Densest packings on the honeycomb bilayer that avoid given separations

The infinite honeycomb bilayer consists of the integer points (x, y, z) with z = 0 or 1 and x − y not divisible by 3, with metric R² = x² + xy + y² + z². Each site has an occupation n = 0 or 1. Pairs fall into symmetry classes, and no two particles may form a pair of an excluded class.

class | R² | example | pairs per site
2 | 2 | (0,1,0) to (1,0,1) | 3/2
3 | 3 | (2,0,0) to (0,1,0) | 3
4 | 4 | (0,1,0) to (2,0,1), Δz = ±1 | 3
4′ | 4 | (−1,0,0) to (1,0,0), Δz = 0 | 3/2

Bound the greatest density θ of this hard-core gas, over all configurations, when the excluded classes are {4}, {2, 4}, {2, 3, 4} or {2, 3, 4, 4′}.

An inequality that holds in every state of a small cluster can be averaged over all the cluster's symmetry images. That makes it a linear constraint on θ = ⟨n⟩ in any configuration, periodic or not. Below, a, b, c, … are the values on a cluster's sites, in order, and brackets give the classes of their pairs.

Excluding {4}.
On the pair a (0,1,0), b (2,0,1) [excluded], ⟨(1−a)(1−b)⟩ = 1 − 2θ ≥ 0. Hence θ ≤ 1/2.
With particles only where x − y + z ≡ 2 mod 3 (4-site cell), θ = 1/2 is attained.

Excluding {2, 4}. The bound θ ≤ 1/2 still holds.
With particles only where z ≡ 0 mod 2 (4-site cell), θ = 1/2 is attained.

Excluding {2, 3, 4}.
On the triangle a (2,0,0), b (0,1,0), c (1,0,1) [all pairs excluded], only one particle fits, so 1 − 3θ ≥ 0. Hence θ ≤ 1/3.
On the tetrahedron a (1,−1,0), b (2,0,0), c (0,1,0), d (1,0,1) [all pairs excluded], only one particle fits, so 1 − 4θ ≥ 0. Hence θ ≤ 1/4.
With particles only at (0,1,0), (2,1,0), (0,1,1), (2,1,1), with periods (2,2,0), (−2,4,0) (16-site cell), θ = 1/4 is attained.

Excluding {2, 3, 4, 4′}.
On a (1,0,0), b (2,0,0), c (0,1,0), d (2,1,0), e (0,2,0), f (1,0,1), g (0,1,1), k (2,1,1), l (1,2,1), add these lines, whose means follow the arrows:
  a − (b + d + e + f + g + k + l) → −6θ
  bd + fg + kl − ab − 2ac → 0, in a further class 1, with R² = 1
  dk − af → 0, in a further class 1′, with R² = 1
  dg − al → 0, in a further class 5, with R² = 5
Over 22 allowed states the least sum is −1, so 1 − 6θ ≥ 0. Hence θ ≤ 1/6.
With particles only at (0,1,0), (0,1,1), with periods (3,0,0), (0,3,0) (12-site cell), θ = 1/6 is attained.

excluded classes | sites in the largest cluster that the bound uses | upper bound | packing's density | gap relative to that density
{4} | 2 | 1/2 | 1/2 | 0
{2, 4} | 2 | 1/2 | 1/2 | 0
{2, 3, 4} | 4 | 1/4 | 1/4 | 0
{2, 3, 4, 4′} | 9 | 1/6 | 1/6 | 0